Low levels of a cored logarithmic potential, bounded by tangent power laws

In the continuum in three dimensions, H = −∇² + V(r) (ħ = 1, mass ½), with V(r) = 2 ln(1 + r²). A level (n,ℓ) has n radial nodes and angular momentum ℓ. Bound (0,0), (0,1), (1,0), (1,1), (0,3), (2,0), (2,1), (1,3) and (3,0), with errors relative to each level's kinetic energy.

Bounds are rounded outwards (lower ones down, upper ones up). Errors and gaps come from the printed numbers.

Here V′ = 4r/(1 + r²) is positive, and V″ = 4/(1 + r²) − 8r²/(1 + r²)². If V is a convex function of h(r), each tangent c + a h lies below V and bounds every level from below, by min–max. Concavity gives upper bounds. Any contact radius t is valid. The tables round the best t, and give the tangent's a and c, the level in the potential a h, and the bound that results. Errors are measured from the middle of the node count's intervals, in the last table.

For h = −1/r, rV″ + 2V′ = 4r(3 + r²)/(1 + r²)² is positive, so V is convex in h. Then a = 4t³/(1 + t²) and c = 2 ln(1 + t²) + 4t²/(1 + t²). The Coulomb levels give E ≥ c − 0.25a²/N², with N = n + ℓ + 1. This is best where t³V′ = 4t⁴/(1 + t²) equals 2N².
level | N | t | a | c | level of a h | lower | error
(0,0) | 1 | 1 | 2.000 | 3.386 | −1.000 | 2.38 | 60%
(0,1) | 2 | 1.65 | 4.827 | 5.554 | −1.456 | 4.09 | 29%
(1,0) | 2 | 1.65 | 4.827 | 5.554 | −1.456 | 4.09 | 81%
(1,1) | 3 | 2.3 | 7.737 | 7.042 | −1.663 | 5.37 | 52%
(0,3) | 4 | 3 | 10.80 | 8.205 | −1.823 | 6.38 | 12%
(2,0) | 3 | 2.3 | 7.737 | 7.042 | −1.663 | 5.37 | 86%
(2,1) | 4 | 3 | 10.80 | 8.205 | −1.823 | 6.38 | 62%
(1,3) | 5 | 3.7 | 13.7925 | 9.1020 | −1.9023 | 7.19 | 29%
(3,0) | 4 | 3 | 10.80 | 8.205 | −1.823 | 6.38 | 86%

For h = r², rV″ − V′ = −8r³/(1 + r²)² is negative, so V is concave in h. Then a = 2/(1 + t²) and c = 2 ln(1 + t²) − 2t²/(1 + t²). The oscillator gives E ≤ c + M√a, with M = 4n + 2ℓ + 3. This is best where t³V′ = 4t⁴/(1 + t²) equals 0.5M².
level | M | t | a | c | level of a h | upper | error
(0,0) | 3 | 1.33 | 0.7223 | 0.759 | 2.550 | 3.31 | 23%
(0,1) | 5 | 1.98 | 0.4065 | 1.593 | 3.188 | 4.79 | 18%
(1,0) | 7 | 2.6 | 0.25773 | 2.356 | 3.554 | 5.91 | 35%
(1,1) | 9 | 3.3 | 0.1682 | 3.120 | 3.691 | 6.82 | 33%
(0,3) | 9 | 3.3 | 0.1682 | 3.120 | 3.691 | 6.82 | 12%
(2,0) | 11 | 4 | 0.11765 | 3.784 | 3.773 | 7.56 | 42%
(2,1) | 13 | 4.7 | 0.08662 | 4.365 | 3.826 | 8.20 | 40%
(1,3) | 13 | 4.7 | 0.08662 | 4.365 | 3.826 | 8.20 | 26%
(3,0) | 15 | 5.4 | 0.06631 | 4.879 | 3.863 | 8.75 | 45%

For h = ln r, rV″ + V′ = 8r/(1 + r²)² is positive, so V is convex in h. Then a = 4t²/(1 + t²) and c = 2 ln(1 + t²) − 4t² ln(t)/(1 + t²). By scaling, E ≥ c + a[ε − ½ ln a], where ε is a node-count bound for −∇² + ln r.
level | ε | t | a | c | level of a h | lower | error
(0,0) | 1.0443 | 1.14 | 2.261 | 1.369 | 1.439 | 2.80 | 22%
(0,1) | 1.6411 | 1.79 | 3.049 | 1.097 | 3.304 | 4.40 | 7.8%
(1,0) | 1.8474 | 2.1 | 3.261 | 0.957 | 4.097 | 5.05 | 20%
(1,1) | 2.1509 | 2.8 | 3.5475 | 0.706 | 5.384 | 6.09 | 9.8%
(0,3) | 2.2841 | 3.1 | 3.6230 | 0.6245 | 5.9433 | 6.567 | 1.8%
(2,0) | 2.2896 | 3.1 | 3.623 | 0.625 | 5.963 | 6.58 | 15%
(2,1) | 2.4909 | 3.8 | 3.741 | 0.480 | 6.851 | 7.33 | 8.6%
(1,3) | 2.5797 | 4.1 | 3.7754 | 0.4325 | 7.2316 | 7.664 | 3.0%
(3,0) | 2.5957 | 4.2 | 3.785 | 0.418 | 7.306 | 7.72 | 12%

A validated node count gives the true levels. They are shown with the gap between the best bounds above, the uncertified kinetic energy and mean radius, and the local power 1 + rV″/V′ there:
level | E between | envelope gap | ⟨T⟩ | ⟨r⟩ | power
(0,0) | 3.052 and 3.053 | 45% | 1.13 | 1.29 | 0.75
(0,1) | 4.515 and 4.516 | 26% | 1.49 | 1.95 | 0.42
(1,0) | 5.358 and 5.359 | 55% | 1.56 | 2.54 | 0.27
(1,1) | 6.255 and 6.256 | 43% | 1.69 | 3.19 | 0.18
(0,3) | 6.5985 and 6.5986 | 14% | 1.79 | 3.27 | 0.17
(2,0) | 6.844 and 6.845 | 57% | 1.72 | 3.78 | 0.13
(2,1) | 7.483 and 7.484 | 49% | 1.79 | 4.43 | 0.10
(1,3) | 7.7187 and 7.7188 | 29% | 1.85 | 4.51 | 0.09
(3,0) | 7.935 and 7.936 | 57% | 1.80 | 5.03 | 0.08

Of the eight steps between these levels in order of energy, the envelopes prove (0,0) < (0,1), (0,1) < (1,0) and (1,0) < (1,1). Convexity in −1/r itself (Baumgartner–Grosse–Martin) puts (1,0) above (0,1), (2,0) above (1,1) and (3,0) above (2,1), in fact by 0.84, 0.59 and 0.45. Concavity in r² puts (1,1) below (0,3) and (2,1) below (1,3), in fact by 0.34 and 0.24.